Quantum Max Cut on a graph with 7 vertices and 12 edges

On 7 qubits, hᵢⱼ = (1 − SWAPᵢⱼ)/2 projects on a singlet. Bound the top eigenvalue λ of Σ hᵢⱼ over the 12 edges 1–2, 1–4, 2–3, 2–4, 2–7, 3–4, 3–5, 4–5, 4–6, 5–6, 5–7, 6–7.

Bounds are rounded outwards (lower ones down, upper ones up). Percentages come from the printed bounds, and the share of λ that the matching achieves is rounded down.

Any state's score bounds λ from below. A maximum cut, {1,3,6,7} | {2,4,5}, misses 2–4, 4–5, 6–7, and scores 9/2 as a product state. Singlets on the matching 2–7, 3–5, 4–6 leave 1/4 on the other edges, and score 3 + 9/4 = 5.25.

From above, a star of d edges has Σh ≤ (d+1)/2, so the positive parts of 2⟨h⟩ − 1 form a fractional matching. Its dual, yᵢ + yⱼ ≥ 1 with y = 1/2 on every vertex, gives λ ≤ (12 + 3.5)/2 = 7.75.

Squares of Hermitian operators are nonnegative, and expand by h² = h and {hᵢⱼ, hᵢₖ} = (hᵢⱼ + hᵢₖ − hⱼₖ)/2.
  (2 − (h₁₂ + h₂₃ + h₂₇))² = 4 − 2(h₁₂ + h₂₃ + h₂₇) − 0.5(h₁₃ + h₁₇ + h₃₇), weight 23
  (6 − 3(h₂₃ + h₃₄) − 4h₃₅)² = 36 − 16.5(h₂₃ + h₃₄) − 20h₃₅ − 4.5h₂₄ − 6(h₂₅ + h₄₅), weight 11
  (3 − (h₁₄ + h₃₄ + h₄₅) − 2h₄₆)² = 9 − 3(h₁₄ + h₃₄ + h₄₅) − 5h₄₆ − 0.5(h₁₃ + h₁₅ + h₃₅) − (h₁₆ + h₃₆ + h₅₆), weight 15
  (3 − 2(h₄₆ + h₆₇) − h₅₆)² = 9 − 5(h₄₆ + h₆₇) − 3h₅₆ − (h₄₅ + h₅₇) − 2h₄₇, weight 9
  (7 − 4(h₂₇ + h₅₇) − 3h₆₇)² = 49 − 26(h₂₇ + h₅₇) − 21h₆₇ − 8h₂₅ − 6(h₂₆ + h₅₆), weight 7
  (3 − 2(h₁₂ + h₁₄ + h₂₄))² = 9 − 6(h₁₂ + h₁₄ + h₂₄), weight 30
  (3 − 2(h₄₅ + h₄₆ + h₅₆))² = 9 − 6(h₄₅ + h₄₆ + h₅₆), weight 18
  (3 − 2(h₅₆ + h₅₇ + h₆₇))² = 9 − 6(h₅₆ + h₅₇ + h₆₇), weight 6
The weighted sum is ≥ 0, with constant 23×4 + 11×36 + 15×9 + 9×9 + 7×49 + 30×9 + 18×9 + 6×9 = 1533. Dropping non-edges, each coefficient of −h should reach 228:
  1–2: 23×2 + 30×6 = 226, short by 2
  1–4: 15×3 + 30×6 = 225, short by 3
  2–3: 23×2 + 11×16.5 = 227.5, short by 0.5
  2–4: 11×4.5 + 30×6 = 229.5
  2–7: 23×2 + 7×26 = 228
  3–4: 11×16.5 + 15×3 = 226.5, short by 1.5
  3–5: 11×20 + 15×0.5 = 227.5, short by 0.5
  4–5: 11×6 + 15×3 + 9×1 + 18×6 = 228
  4–6: 15×5 + 9×5 + 18×6 = 228
  5–6: 15×1 + 9×3 + 7×6 + 18×6 + 6×6 = 228
  5–7: 9×1 + 7×26 + 6×6 = 227, short by 1
  6–7: 9×5 + 7×21 + 6×6 = 228
Since h ≤ 1, λ ≤ (1533 + 8.5)/228 < 6.7610.

Diagonalization certifies 6.24178 ≤ λ ≤ 6.24179. Measured from the lower end, the stars are 24% off and these squares 8.3%. At level k of a hierarchy, a semidefinite program finds the best sum of squares of degree-k polynomials in Paulis or swaps:
  Pauli level 1 (21 moments): λ ≤ 8.2065, 31% off
  swap level 1 (126 moments): λ ≤ 6.3275, 1.4% off
  Pauli level 2 (126 moments): λ ≤ 6.2645, 0.36% off
  swap level 2 (231 moments, 2 s): λ ≤ 6.24179, <0.001% off

Uncertified ⟨h⟩ at swap level 1 (in brackets, the top eigenstate): 0.51 (0.46) on 1–2, 0.56 (0.52) on 1–4, 0.64 (0.66) on 2–3, 0.33 (0.36) on 2–4, 0.68 (0.68) on 2–7, 0.35 (0.33) on 3–4, 0.76 (0.74) on 3–5, 0.31 (0.31) on 4–5, 0.77 (0.81) on 4–6, 0.29 (0.26) on 5–6, 0.61 (0.68) on 5–7, 0.53 (0.44) on 6–7. The relaxation puts 7.641 on the 21 pairs within {1…7}, where a total spin ≥ 1/2 allows (7 − 1)(7 + 3)/8 = 7.5. That constraint alone gives 6.3011, closing 31% of the gap.

Total spin 7/2 scores 0. For each lower total spin S, the top eigenvalue, and its bound from swap level 1 with ⟨hS²⟩ = S(S+1)⟨h⟩ imposed:
  S = 5/2, irrep [6,1], dimension 7 − 1 = 6: x/2 ≈ 3.188, where x⁴ − 16x³ + 90x² − 208x + 162 = 0; bound 3.189
  S = 3/2, irrep [5,2], dimension 21 − 7 = 14: 5.255; bound 5.271
  S = 1/2, irrep [4,3], dimension 35 − 21 = 14: 6.242; bound 6.283
Only S = 1/2 has a bound reaching λ.

By the printed squares alone, the matching achieves 5.25/6.7610 ≥ 77.6% of λ.